Three lower bounds compared for a sextic single well

(a) A particle on the line has H = −d²/dx² + V with V = 2x⁶ − x/2 (ħ²/2m = 1). E₀ is its lowest energy. Bound E₀ by a solvable potential, by a factorization and by Temple's inequality.
(b) As in (a), with V = 2x⁶ − 2x.

Bounds are rounded outwards (lower ones down, upper ones up), and energy variances are rounded up. Gaps, percentages and ratios of misses come from the rounded numbers as printed.

(a) The harmonic potential V₀ = x² − x/2 has levels eₙ = (2n + 1) − 1/16. Since
  V − V₀ + 1/3 = 2x⁶ − x² + 1/3 = 2x²(x² − 1/2)² + 2(x² − 3/8)² + 5/96 ≥ 0
min–max gives E₀ ≥ 15/16 − 1/3 = 29/48.

For real W(x), integrating ‖ψ′ + Wψ‖² by parts gives H = A†A + U, with A = d/dx + W and U = V + W′ − W². As A†A ≥ 0, E₀ ≥ inf U, and a number lies under U if the difference can be written with no negative term. With W = bx³ + ax, U = (2 − b²)x⁶ − 2abx⁴ + (3b − a²)x² − x/2 + a, and inf U is largest near a = 1.14 and b = 0.940. For W = x³ + 11x/10,
  W′ = 3x² + 11/10 and W² = x⁶ + 11x⁴/5 + 121x²/100
  U = x⁶ − 11x⁴/5 + 179x²/100 − x/2 + 11/10
  U − 26/25 = x⁶ − 11x⁴/5 + 179x²/100 − x/2 + 3/50 = (x − 1)²[(x² + x − 1/5)² + x²/5 + 29/1500] + (49/375)(x + 1/14)² ≥ 0
so E₀ ≥ 26/25 = 1.04.

Let E₁ be the next level. The harmonic potential V₀ = 25x²/9 − 5x/9 has levels eₙ = (5/3)(2n + 1) − 1/36. Since
  V − V₀ + 3/2 = 2x⁶ − 25x²/9 + x/18 + 3/2 = (x + 5/6)²[2x²(x − 5/6)² + (25/9)(x − 5/6)² + 73/864] + (1/32)(x − 221/162)² + 9149/209952 ≥ 0
min–max gives E₁ ≥ 179/36 − 3/2 = 125/36 > 10/3. If E₁ ≥ ρ, then (H − E₀)(H − ρ) ≥ 0, so a state of mean energy η < ρ and variance σ² gives Temple's bounds η − σ²/(ρ − η) ≤ E₀ ≤ η.

For ψ = φ = e^(−5x²/4), (H − 1)ψ = (2x⁶ − 25x²/4 − x/2 + 3/2)φ. Averaging over the normalized φ², x is Gaussian with mean 0 and variance 1/5, so ⟨x⟩ = 0, ⟨x²⟩ = 1/5, ⟨x³⟩ = 0, ⟨x⁴⟩ = 3/25, ⟨x⁶⟩ = 3/25, ⟨x⁷⟩ = 0, ⟨x⁸⟩ = 21/125 and ⟨x¹²⟩ = 2079/3125. Then
  (ψ, (H − 1)ψ) = ⟨2x⁶ − 25x²/4 − x/2 + 3/2⟩ = 6/25 − 5/4 + 3/2 = 49/100
  ‖(H − 1)ψ‖² = ⟨4x¹² − 25x⁸ − 2x⁷ + 6x⁶ + 625x⁴/16 + 25x³/4 − 37x²/2 − 3x/2 + 9/4⟩ = 8316/3125 − 21/5 + 18/25 + 75/16 − 37/10 + 9/4 = 120931/50000
so η = 1 + 49/100 and σ² = 120931/50000 − (49/100)² < 2.18. Thus E₀ ≥ 149/100 − 2.18/(10/3 − 149/100) = 16997/55300 > 0.30.

So 1.04 ≤ E₀ ≤ 1.49, a gap of 29% of the zero-point energy (1.56). Numerically (uncertified) E₀ ≈ 1.344. On the same scale the lower bounds 0.60, 1.04 and 0.30 miss it by 48%, 19% and 67%, and the upper by 9.4%. Here the factorization comes 0.744/0.304 ≈ 2.4 times closer than the solvable potential.

(b) The harmonic potential V₀ = 25x²/16 − 25x/16 has levels eₙ = (5/4)(2n + 1) − 25/64. Since
  V − V₀ + 55/64 = 2x⁶ − 25x²/16 − 7x/16 + 55/64 = (x − 3/4)²[2x²(x + 3/4)² + (9/4)(x + 3/4)² + 13/64] + (17/128)(x − 1/2)² ≥ 0
min–max gives E₀ ≥ 55/64 − 55/64 = 0.

With W = kx³ + bx + a, U = (2 − k²)x⁶ − 2bkx⁴ − 2akx³ + (3k − b²)x² − (2ab + 2)x + b − a², and inf U is largest near a = −0.447, b = 1.26 and k = 0.937. For W = x³ + 6x/5 − 2/5,
  W′ = 3x² + 6/5 and W² = x⁶ + 12x⁴/5 − 4x³/5 + 36x²/25 − 24x/25 + 4/25
  U = x⁶ − 12x⁴/5 + 4x³/5 + 39x²/25 − 26x/25 + 26/25
  U − 17/20 = (x − 1/3)²[(x² + x/3 − 11/10)² + (1/45)(x + 11/6)² + 941/71010] + (676/11835)(x − 419/468)² ≥ 0
so E₀ ≥ 17/20 = 0.85.

The harmonic potential V₀ = 4x² − 2x has levels eₙ = 2(2n + 1) − 1/4. Since
  V − V₀ + 9/4 = 2x⁶ − 4x² + 9/4 = 2x²(x² − 1)² + 4(x² − 3/4)² ≥ 0
min–max gives E₁ ≥ 23/4 − 9/4 = 7/2.

For ψ = φ = e^(−5x²/4), (H − 1)ψ = (2x⁶ − 25x²/4 − 2x + 3/2)φ. Averaging over the normalized φ², x is Gaussian with mean 0 and variance 1/5, so ⟨x⟩ = 0, ⟨x²⟩ = 1/5, ⟨x³⟩ = 0, ⟨x⁴⟩ = 3/25, ⟨x⁶⟩ = 3/25, ⟨x⁷⟩ = 0, ⟨x⁸⟩ = 21/125 and ⟨x¹²⟩ = 2079/3125. Then
  (ψ, (H − 1)ψ) = ⟨2x⁶ − 25x²/4 − 2x + 3/2⟩ = 6/25 − 5/4 + 3/2 = 49/100
  ‖(H − 1)ψ‖² = ⟨4x¹² − 25x⁸ − 8x⁷ + 6x⁶ + 625x⁴/16 + 25x³ − 59x²/4 − 6x + 9/4⟩ = 8316/3125 − 21/5 + 18/25 + 75/16 − 59/20 + 9/4 = 158431/50000
so η = 1 + 49/100 and σ² = 158431/50000 − (49/100)² < 2.93. Thus E₀ ≥ 149/100 − 2.93/(7/2 − 149/100) = 649/20100 > 0.03.

So 0.85 ≤ E₀ ≤ 1.49, a gap of 28% of the zero-point energy (2.26). Numerically (uncertified) E₀ ≈ 1.098. On the same scale the lower bounds 0.00, 0.85 and 0.03 miss it by 49%, 11% and 47%, and the upper by 17%. Here the factorization comes 1.068/0.248 ≈ 4.3 times closer than Temple's inequality.